Order of two Bloch levels at X in a tetragonal lattice with space group P4/m

A particle in the infinite continuum has H = −∇² + V, with

V = 0.5 C₁ − 0.8 C₂ − 0.5 C₃
C₁ = cos x + cos y
C₂ = cos z
C₃ = cos(2x + y) cos z + cos(x − 2y) cos z

The coordinates are the phases bᵢ·r of the cell's reciprocal basis, so ∇² = ∂x² + ∂y² + 1.5∂z², with energies in units of ħ²b₁²/2m. Reciprocal vectors G = (h, j, l) have integer entries, and |G|² = h² + j² + 1.5l².

At Bloch vector k = (1/2, 0, 0), sector A is even under (x, y, z) → (x, y, −z), and odd under (−x, −y, −z). Sector B is even under (x, y, −z) and (−x, −y, −z). Bound their lowest levels, E_A and E_B, and Δ = E_B − E_A.

Bounds are rounded outwards (lower ones down, upper ones up), and each term in a sum's upper bound is rounded up. Percentages, and bounds on Δ for this V, come from the printed numbers.

Term by term V ≥ −(0.5×2 + 0.8×1 + 0.5×2) = −2.8, and subdividing the cell proves V ≥ v = −2.12.

Sector A has symmetrized waves of kinetic energy 0.25, 1.25, 1.25, …, of which nine are needed.

function | kinetic energy t | mean square
f₁ = sin(x/2) | 0.25 | 1/2
f₂ = sin(x/2 + y) | 1.25 | 1/2
f₃ = sin(x/2 − y) | 1.25 | 1/2
f₄ = sin(x/2) cos z | 1.75 | 1/4
f₅ = sin(3x/2) | 2.25 | 1/2
f₆ = sin(3x/2 + y) cos z | 4.75 | 1/4
f₇ = sin(x/2 − 2y) cos z | 5.75 | 1/4
f₈ = sin(3x/2 − 2y) cos z | 7.75 | 1/4
f₉ = sin(5x/2 + y) cos z | 8.75 | 1/4

C₁f₁ = −(1/2) f₁ + (1/2) f₂ + (1/2) f₃ + (1/2) f₅
C₂f₁ = f₄
C₃f₁ = −(1/2) f₆ − (1/2) f₇ + (1/2) f₈ + (1/2) f₉
Vf₁ = −0.25 f₁ + 0.25 f₂ + 0.25 f₃ − 0.8 f₄ + 0.25 f₅ + 0.25 f₆ + 0.25 f₇ − 0.25 f₈ − 0.25 f₉

So f₁ has energy θ = 0.25 − 0.25 = 0, and squared couplings (after normalization) w₂ = 0.25² = 0.0625, w₃ = 0.25² = 0.0625, w₄ = 0.8²/2 = 0.32, w₅ = 0.25² = 0.0625, w₆ = 0.25²/2 = 0.03125, w₇ = 0.25²/2 = 0.03125, w₈ = 0.25²/2 = 0.03125 and w₉ = 0.25²/2 = 0.03125. W = V − v is nonnegative with mean 1.87 in f₁, so Cauchy–Schwarz gives W ≥ |Wf₁⟩⟨Wf₁|/⟨f₁, Wf₁⟩ (Aronszajn). This rank-one term lifts the lowest level of −∇² + v from −1.87 to at least E, for any E between that and the next level, −0.87, at which Σ w/(t + v − E) ≤ 1.87²/(E + 1.87) − 1.87. At E = −0.97 the left side is 0.125/0.1 + 0.32/0.6 + 0.0625/1.1 + 0.03125/3.6 + 0.03125/4.6 + 0.03125/6.6 + 0.03125/7.6 ≤ 1.250 + 0.534 + 0.057 + 0.009 + 0.007 + 0.005 + 0.005 = 1.867 and the right is at least 2.015, so E_A ≥ −0.97. V averages −0.25 in f₄, so f₁ + u f₄ has energy (−0.8 u + 0.75 u²)/(1 + 0.5 u²), and u = 0.47 gives E_A ≤ −0.18.

Sector B starts at t = 0.25, 1.25, 1.25, …, of which nine are needed.

function | t | mean square
g₁ = cos(x/2) | 0.25 | 1/2
g₂ = cos(x/2 + y) | 1.25 | 1/2
g₃ = cos(x/2 − y) | 1.25 | 1/2
g₄ = cos(x/2) cos z | 1.75 | 1/4
g₅ = cos(3x/2) | 2.25 | 1/2
g₆ = cos(3x/2 + y) cos z | 4.75 | 1/4
g₇ = cos(x/2 − 2y) cos z | 5.75 | 1/4
g₈ = cos(3x/2 − 2y) cos z | 7.75 | 1/4
g₉ = cos(5x/2 + y) cos z | 8.75 | 1/4

C₁g₁ = (1/2) g₁ + (1/2) g₂ + (1/2) g₃ + (1/2) g₅
C₂g₁ = g₄
C₃g₁ = (1/2) g₆ + (1/2) g₇ + (1/2) g₈ + (1/2) g₉
Vg₁ = 0.25 g₁ + 0.25 g₂ + 0.25 g₃ − 0.8 g₄ + 0.25 g₅ − 0.25 g₆ − 0.25 g₇ − 0.25 g₈ − 0.25 g₉

Here θ = 0.25 + 0.25 = 0.5, and w₂ = 0.25² = 0.0625, w₃ = 0.25² = 0.0625, w₄ = 0.8²/2 = 0.32, w₅ = 0.25² = 0.0625, w₆ = 0.25²/2 = 0.03125, w₇ = 0.25²/2 = 0.03125, w₈ = 0.25²/2 = 0.03125 and w₉ = 0.25²/2 = 0.03125. Now W has mean 2.37, and E = −0.92 lies between −1.87 and −0.87. The sum is 0.125/0.05 + 0.32/0.55 + 0.0625/1.05 + 0.03125/3.55 + 0.03125/4.55 + 0.03125/6.55 + 0.03125/7.55 ≤ 2.500 + 0.582 + 0.060 + 0.009 + 0.007 + 0.005 + 0.005 = 3.168, against 2.37²/0.95 − 2.37 ≥ 3.542, so E_B ≥ −0.92. V averages 0.25 in g₄, so g₁ + u g₄ has energy (0.5 − 0.8 u + u²)/(1 + 0.5 u²), and u = 0.47 gives E_B ≤ 0.32.

So far −0.74 ≤ Δ ≤ 1.29, which leaves the order open. Now let P project on a sector's n functions of least kinetic energy, listed above or not. Ritz's upper bound ignores the rest. Schur's lower bound keeps the couplings to them, but lowers V to −2.12 among them. Aronszajn's lowers W = V + 2.12 ≥ 0 to WP(PWP)⁻¹PW, and also bounds the second level, which Temple's inequality needs.

sector | n | Ritz (upper) | Schur | Aronszajn | Temple | (upper − best lower)/splitting | time
A | 1 | 0.00 | −1.09 | −0.97 | no bound | 213% | 3 ms
A | 3 | −0.11 | −0.85 | −0.73 | −3.91 | 136% | 3 ms
A | 7 | −0.315 | −0.351 | −0.349 | −0.450 | 7.5% | 3 ms
A | 16 | −0.326 | −0.343 | −0.342 | −0.405 | 3.5% | 4 ms
A | 38 | −0.3380 | −0.3392 | −0.3392 | −0.3475 | 0.26% | 7 ms
A | 86 | −0.3389865 | −0.3389954 | −0.3389952 | −0.3391316 | 0.0019% | 22 ms
B | 1 | 0.50 | −1.01 | −0.92 | no bound | 312% | 3 ms
B | 3 | 0.39 | −0.69 | −0.57 | no bound | 211% | 3 ms
B | 7 | 0.166 | 0.071 | 0.087 | −0.373 | 17% | 4 ms
B | 16 | 0.129 | 0.112 | 0.113 | −0.039 | 3.5% | 4 ms
B | 38 | 0.1176 | 0.1161 | 0.1162 | 0.0915 | 0.31% | 7 ms
B | 86 | 0.116392 | 0.116373 | 0.116374 | 0.115797 | 0.0040% | 19 ms
B | 192 | 0.11637550 | 0.11637544 | 0.11637544 | 0.11637241 | 1.3×10⁻⁵% | 70 ms

Hence 0.45536194 ≤ Δ ≤ 0.45537070, and A is lower. Among all the levels at this k (uncertified), E_A is band 1 and E_B is band 2.

First-order perturbation theory gives Δ = 0.5. Second order gives 0 − 0.125/1 − 0.32/1.5 − 0.0625/2 − 0.03125/4.5 − 0.03125/5.5 − 0.03125/7.5 − 0.03125/8.5 ≈ −0.3901 for A, which is provably too low, by about 11% of |Δ|. For B it gives 0.5 − 0.125/1 − 0.32/1.5 − 0.0625/2 − 0.03125/4.5 − 0.03125/5.5 − 0.03125/7.5 − 0.03125/8.5 ≈ 0.1099, which is provably too low, by about 1.4% of |Δ|.

By Hellmann–Feynman, ⟨C⟩ is a level's slope in that term's amplitude. The means in the converged states are uncertified, and the last column is proved.

term | mean in f₁ | in state A | in g₁ | in state B | Δ without the term
C₁ | −1/2 | −0.96 | 1/2 | −0.12 | [−0.000001, 0.000001]
C₂ | 0 | 0.43 | 0 | 0.46 | [0.493, 0.494]
C₃ | 0 | 0.06 | 0 | 0.14 | [0.492, 0.493]